Anticommutators of three-fermion operators for the Hubbard model on an infinite decorated chain of four sites per cell

The number of electrons is free. h is the hopping below for each spin, plus U(n↑ − ½)(n↓ − ½) on each site of one cell. H is the sum of h over all shifts of the site numbers by multiples of 4. Enclose the ground-state energy per cell, e₀, for
  (a) the hopping (−3c₁†c₄ − c₂†c₃ − 4c₂†c₄ − 3c₃†c₅ − 4c₄†c₅ − c₄†c₈ + h.c.), with U = 24
  (b) the hopping (−3c₁†c₄ − 3c₂†c₃ − 3c₂†c₄ − c₃†c₅ − 3c₄†c₅ − c₄†c₈ + h.c.), with U = 16, 16, 8, 16 site by site
  (c) the hopping (−3c₁†c₄ − c₂†c₃ − c₂†c₄ − 3c₃†c₅ − c₄†c₅ − c₄†c₈ + h.c.), with U = 16, 16, 32, 16 site by site
  (d) the hopping (−2c₁†c₄ − 2c₂†c₃ − c₂†c₄ − c₃†c₅ − 2c₄†c₅ − 2c₄†c₈ + h.c.), with U = 32

Bounds are rounded outwards (lower ones down, upper ones up). Percentages come from the rounded numbers as printed.

(a) For the annihilator χ of one site and spin, let ζ = 2n − 1 for the opposite spin there. Let η be (U/8)ζχ plus each neighbour's annihilator times a share of that bond's hopping. Then η†η + ηη† is the number r², the sum of the squared coefficients. With A = rχ + η and B = rχ − η, A†A + BB† = 2r(r + K), where K is the site's shares of the bonds plus half its interaction. So K ≥ −r. Take, for one translate of each site,
  at c₅, η = 3ζc₅ − (3/2)c₃ − 2c₄ − (3/2)c₈, r² = 9 + 9/4 + 4 + 9/4 = 35/2
  at c₂, η = 3ζc₂ − (1/2)c₃ − (3/2)c₄, r² = 9 + 1/4 + 9/4 = 23/2
  at c₃, η = 3ζc₃ − (1/2)c₂ − (3/2)c₅, r² = 9 + 1/4 + 9/4 = 23/2
  at c₈, η = 3ζc₈ − (1/2)c₄ − (3/2)c₅ − (5/2)c₆ − 2c₉ − (1/2)c₁₂, r² = 9 + 1/4 + 9/4 + 25/4 + 4 + 1/4 = 22
Each bond's two shares add up to its hopping, so H is the sum of the K over sites and spins, and e₀ ≥ −2(√70/2 + √46/2 + √46/2 + √22) = −2√22 − 2√46 − √70 ≥ −31.3121.

For an upper bound, use a product of dimers, between which hopping has mean 0. A dimer with hopping t and repulsions U and U′ has the ground-state energy −√(4t² + (U + U′)²/16), and a lone electron has −U/4. Take the dimers 2–4 and 3–5 in every cell. Then e₀ ≤ −√(64 + 144) − √(36 + 144) = −6√5 − 4√13 ≤ −27.8386.

Hence −31.3121 ≤ e₀ ≤ −27.8386, a gap of 90% of the trial energy's depth below the level of separate atoms (at −24).

(b) Take, for one translate of each site,
  at c₅, η = 2ζc₅ − (1/2)c₃ − (3/2)c₄ − (3/2)c₈, r² = 4 + 1/4 + 9/4 + 9/4 = 35/4
  at c₂, η = 2ζc₂ − 2c₃ − (3/2)c₄, r² = 4 + 4 + 9/4 = 41/4
  at c₃, η = ζc₃ − c₂ − (1/2)c₅, r² = 1 + 1 + 1/4 = 9/4
  at c₈, η = 2ζc₈ − (1/2)c₄ − (3/2)c₅ − (3/2)c₆ − (3/2)c₉ − (1/2)c₁₂, r² = 4 + 1/4 + 9/4 + 9/4 + 9/4 + 1/4 = 45/4
So e₀ ≥ −2(√35/2 + √41/2 + 3/2 + 3√5/2) = −3 − 3√5 − √35 − √41 ≥ −22.0275.

Take the dimers 2–3 and 4–5 in every cell. Then e₀ ≤ −√(36 + 36) − √(36 + 64) = −10 − 6√2 ≤ −18.4852.

Hence −22.0275 ≤ e₀ ≤ −18.4852, a gap of 79% of the trial energy's depth below the level of separate atoms (at −14).

(c) Take, for one translate of each site,
  at c₅, η = 2ζc₅ − c₃ − (1/2)c₄ − (3/2)c₈, r² = 4 + 1 + 1/4 + 9/4 = 15/2
  at c₂, η = 2ζc₂ − (1/2)c₃ − (1/2)c₄, r² = 4 + 1/4 + 1/4 = 9/2
  at c₃, η = 4ζc₃ − (1/2)c₂ − 2c₅, r² = 16 + 1/4 + 4 = 81/4
  at c₈, η = 2ζc₈ − (1/2)c₄ − (3/2)c₅ − (1/2)c₆ − (1/2)c₉ − (1/2)c₁₂, r² = 4 + 1/4 + 9/4 + 1/4 + 1/4 + 1/4 = 29/4
So e₀ ≥ −2(√30/2 + 3√2/2 + 9/2 + √29/2) = −9 − 3√2 − √29 − √30 ≥ −24.1051.

Take the dimers 1–4 and 2–3 in every cell. Then e₀ ≤ −√(36 + 64) − √(4 + 144) = −10 − 2√37 ≤ −22.1655.

Hence −24.1051 ≤ e₀ ≤ −22.1655, a gap of 90% of the trial energy's depth below the level of separate atoms (at −20).

(d) Take, for one translate of each site,
  at c₅, η = 4ζc₅ − (1/2)c₃ − c₄ − c₈, r² = 16 + 1/4 + 1 + 1 = 73/4
  at c₂, η = 4ζc₂ − c₃ − (1/2)c₄, r² = 16 + 1 + 1/4 = 69/4
  at c₃, η = 4ζc₃ − c₂ − (1/2)c₅, r² = 16 + 1 + 1/4 = 69/4
  at c₈, η = 4ζc₈ − c₄ − c₅ − (1/2)c₆ − c₉ − c₁₂, r² = 16 + 1 + 1 + 1/4 + 1 + 1 = 81/4
So e₀ ≥ −2(√73/2 + √69/2 + √69/2 + 9/2) = −9 − 2√69 − √73 ≥ −34.1573.

Take the dimers 2–3 and 4–5 in every cell. Then e₀ ≤ −√(16 + 256) − √(16 + 256) = −8√17 ≤ −32.9848.

Hence −34.1573 ≤ e₀ ≤ −32.9848, a gap of 119% of the trial energy's depth below the level of separate atoms (at −32).